Bounds on the addition energy of a 2×4 ladder in the Hubbard model

The eight sites have one orbital each, and the 10 bonds are 1–2–3–4, 5–6–7–8, 1–5, 2–6, 3–7 and 4–8. The Hamiltonian is H = −t Σ hᵢⱼ + U Σ nᵢ↑nᵢ↓, where hᵢⱼ = Σσ (c†ᵢσ cⱼσ + h.c.) hops along a bond. Here t = 1 and U = 6, so energies are in units of t.

E(N) is the lowest energy of this finite lattice model with N electrons and any spin. We bound Δ = E(8) + E(6) − 2E(7).

Bounds are rounded outwards (lower ones down, upper ones up). Differences and percentages come from the printed numbers.

The one-electron levels are ±2.618, ±1.618, ±0.618 and ±0.382, so seven free electrons leave an open shell, with one in the orbital at −0.382. Site by site, the frontier orbital is (0.43, −0.26, −0.26, 0.43, 0.43, −0.26, −0.26, 0.43) at −0.382.

energy | N = 6 | N = 7 | N = 8 | second difference
free electrons | −9.708 | −10.090 | −10.472 | 0.000
least interaction energy | 0 | 0 | 0 | 0
best determinant found (upper bounds) | −4.909 | −3.928 | −3.098 | −0.151
Lanczos vector (upper bounds) | −6.180 | −5.005 | −3.789 | 0.041

The Lanczos vectors have spins 0, 1/2 and 0. To prove Δ > 0, lower bounds on E(6) and E(8) must add up to more than 2×(−5.005) = −10.010. For each N we minimize ⟨H⟩ over moments for which ⟨A†B⟩ is a positive semidefinite matrix and ⟨A†(Σnᵢ − N)⟩ = 0, averaging over the four permutations of the sites that preserve H, and verify the dual solution in interval arithmetic. For N = 7 every multiplet has a member with total Sᶻ = ½, so that is fixed too. Rung 0 draws A and B from 1, cᵢσ, nᵢ, nᵢ↑nᵢ↓, cᵢ↑cᵢ↓ and the spins Sᵢ, and each later rung adds a family, all together with adjoints, spin-rotated images and i ↔ j.

rung | added | most moments | seconds | E(6) ≥ | E(7) ≥ | E(8) ≥ | Δ ≥ | Δ ≤
0 | – | 118 | 0.1 | −9.709 | −10.091 | −10.473 | −10.172 | 10.213
1 | nᵢ↓cᵢ↑ on the 8 sites | 166 | 0.2 | −7.554 | −6.602 | −4.788 | −2.332 | 3.235
2 | Sᶻᵢcⱼ↑ + S⁻ᵢcⱼ↓ on the 10 bonds | 392 | 0.4 | −6.823 | −5.863 | −4.221 | −1.034 | 1.757
3 | Sᶻᵢcₖ↑ + S⁻ᵢcₖ↓ on the 10 pairs i, k two bonds apart | 773 | 1.6 | −6.647 | −5.643 | −3.986 | −0.623 | 1.317
4 | c†c and cc on all 28 pairs (the D, Q and G conditions) | 1400 | 7.0 | −6.559 | −5.563 | −3.966 | −0.515 | 1.157
5 | Sᶻᵢ(nⱼ↓ − ½)cⱼ↑ + S⁻ᵢ(nⱼ↑ − ½)cⱼ↓ on the 10 bonds | 1846 | 10 | −6.457 | −5.444 | −3.901 | −0.348 | 0.919
6 | nᵢcⱼ↑ on the 10 bonds | 2373 | 17 | −6.433 | −5.415 | −3.894 | −0.317 | 0.861
7 | Sᵢ×Sⱼ on the 10 bonds | 2577 | 19 | −6.429 | −5.405 | −3.883 | −0.302 | 0.841

No rung decides the sign of Δ, which the trial states put at 0.041. The last brackets on the three energies are 0.249, 0.400 and 0.094 wide, which makes that on Δ 1.143 wide, or 2788% of the trial states' |Δ|.

Rung 7 gives these bounds when it is told less about the sector.

rung 7 with | E(6) ≥ | E(7) ≥ | E(8) ≥ | Δ ≥ | Δ ≤
no condition on Sᶻ | −6.429 | −5.460 | −3.883 | −0.302 | 0.951
only ⟨Σnᵢ⟩ = N | −6.431 | −5.462 | −3.884 | −0.305 | 0.955

These are some of the last rung's uncertified moments, with the symmetry-averaged trial states' in brackets.

moment | N = 6 | N = 7 | N = 8
⟨n₁⟩ | 0.762 (0.776) | 0.894 (0.872) | 1.000 (1.000)
⟨n₂⟩ | 0.738 (0.724) | 0.856 (0.878) | 1.000 (1.000)
Σ⟨nᵢ↑nᵢ↓⟩ | 0.235 (0.262) | 0.337 (0.373) | 0.484 (0.471)

Around other electron numbers, rung 7 gives:

N | E(N) ≥ | E(N) ≤ | Δ ≥ | trial Δ | Δ ≤
3 | −6.102 | −6.101 | – | – | –
4 | −7.027 | −7.002 | 1.039 | 1.183 | 1.233
5 | −6.863 | −6.720 | −0.016 | 0.258 | 0.544
6 | −6.429 | −6.180 | 0.092 | 0.635 | 1.133
7 | −5.405 | −5.005 | −0.302 | 0.041 | 0.841
8 | −3.883 | −3.789 | 2.768 | 3.568 | 3.756
9 | 0.595 | 0.995 | −0.302 | 0.041 | 0.841
10 | 5.571 | 5.820 | 0.092 | 0.635 | 1.133
11 | 11.137 | 11.280 | – | – | –